Exactly solvable pieces for the spin-1/2 Heisenberg model on the bond-decorated PtS net, J = (1/4, 1)

Spins 1/2 sit on the infinite PtS net with an extra site on every bond. Its 3D cell has twelve sites (A1, A2, B1, B2, C1 to C8), and C3(0,1,0) is C3 shifted by (0,1,0) cells. Each cell's 16 bonds form two symmetry classes:
class 1, J₁ = 1/4: A1–C1, A1–C2, A1–C3(0,1,0), A1–C7, A2–C4, A2–C5, A2–C6, A2–C8 (making four-arm stars)
class 2, J₂ = 1: B1–C1, B1–C3, B1–C4, B1–C5(−1,0,0), B2–C2(0,0,−1), B2–C6(−1,0,0), B2–C7(0,−1,−1), B2–C8 (making four-arm stars)
H = Σ J Sᵢ·Sⱼ counts each bond once, with ħ = 1. Bound the ground-state energy per site, e.

Decimal bounds are rounded outwards (lower ones down, upper ones up). Gaps and percentages come from the printed numbers.

Let cₖ be the mean of ⟨S·S⟩ over class k. The classes have 2/3 and 2/3 bonds per site, so e = (1/6)c₁ + (2/3)c₂. An operator inequality on a small piece, averaged over its symmetry copies, constrains c₁ and c₂ in any state. Minimizing e under such constraints gives a lower bound. A piece's sites are numbered as listed, and a sum of spins shares its letter with its quantum number.

Single bonds allow −3/4 ≤ c₁, c₂ ≤ 1/4, so e ≥ −5/8, with the optimum c = (−3/4, −3/4).

Stars.
(a) On the four-arm star {A1, C1, C2, C7, C3(0,1,0)}, K = S₂+S₃+S₄+S₅ and T = S₁+K give S₁·K = (1/2)T(T+1) − (1/2)K(K+1) − 3/8, with minimum −3/2 at (K, T) = (2, 3/2) (next −1 at (1, 1/2), then 0 at (0, 1/2)). Its four bonds of class 1 give 4c₁ ≥ −3/2, which the last optimum's −3 violates.
(b) The four-arm star {B1, C1, C3, C4, C5(−1,0,0)} has the levels of (a). Its four bonds of class 2 give 4c₂ ≥ −3/2, which the last optimum's −3 violates.
By (a) and (b), e = (1/24)(4c₁) + (1/6)(4c₂) ≥ −1/16 − 1/4 = −5/16, now at c = (−3/8, −3/8).

Trial states give upper bounds.
Put C1, C2, C3, C4, C5, C6, C7 and C8 down and A1, A2, B1 and B2 up in every cell. Then 8 of 8 and 8 of 8 bonds are antiparallel, so c = (−1/4, −1/4) and e ≤ −5/24 < −0.2083.
On each antiparallel bond, with i up and j down, now apply exp(−2iθ SˣᵢSʸⱼ), and write s = sin θ, u = cos θ. These gates commute, and a partner of spin S shortens a site's mean spin by u^(2S). Summing 2S over a site's partners gives m = 4 (A1, A2, B1, B2) and 2 (C1, C2, C3, C4, C5, C6, C7, C8). With g = uᵐ⁻¹, a gated bond's ⟨S·S⟩ is multiplied by gᵢgⱼ + s(gᵢ + gⱼ):
  c₁ = −(1/4)u⁴ − (1/4)su − (1/4)su³
  c₂ = −(1/4)u⁴ − (1/4)su − (1/4)su³
At s = 0.36, c ≈ (−0.34645, −0.34645) and e ≤ −0.2887.
Or isolate the four-arm stars {B1, C1, C3, C4, C5(−1,0,0)} and {B2, C8, C2(0,0,−1), C6(−1,0,0), C7(0,−1,−1)}, repeated in every cell, and leave the other two spins unpolarized. Rotation-averaged ground states make all other bonds vanish. On {B1, C1, C3, C4, C5(−1,0,0)}, the levels are those of (a). So e ≤ (−2 × 3/2)/12 = −1/4 = −0.25.

Each row keeps the pieces above it, except in the last column. Gaps run from the exact fractions above to the −0.2887 of the gated state, relative to its magnitude.
pieces added | inequalities kept for these pieces (the strongest for each left side) | e ≥ | gap | e ≥ from these and single bonds
single bonds | 4 | −0.6250 | 116% | −0.6250
stars | 3 | −0.3125 | 8.2% | −0.3125
Of the inequalities kept in all rows together, one isn't printed above, as no bound in the table needs it.

So −0.3125 ≤ e ≤ −0.2887. The gated state leaves slack 0.1142 in (a) and 0.1142 in (b). Multiplied by 1/24 and 1/6, that is 20% and 80% of the gap of 0.0238. With e ≤ −0.2887, the inequalities above force −0.375 ≤ c₁ ≤ −0.232; −0.375 ≤ c₂ ≤ −0.339. Separable pairs have c₂ ≥ −1/4, so there are entangled bonds in class 2.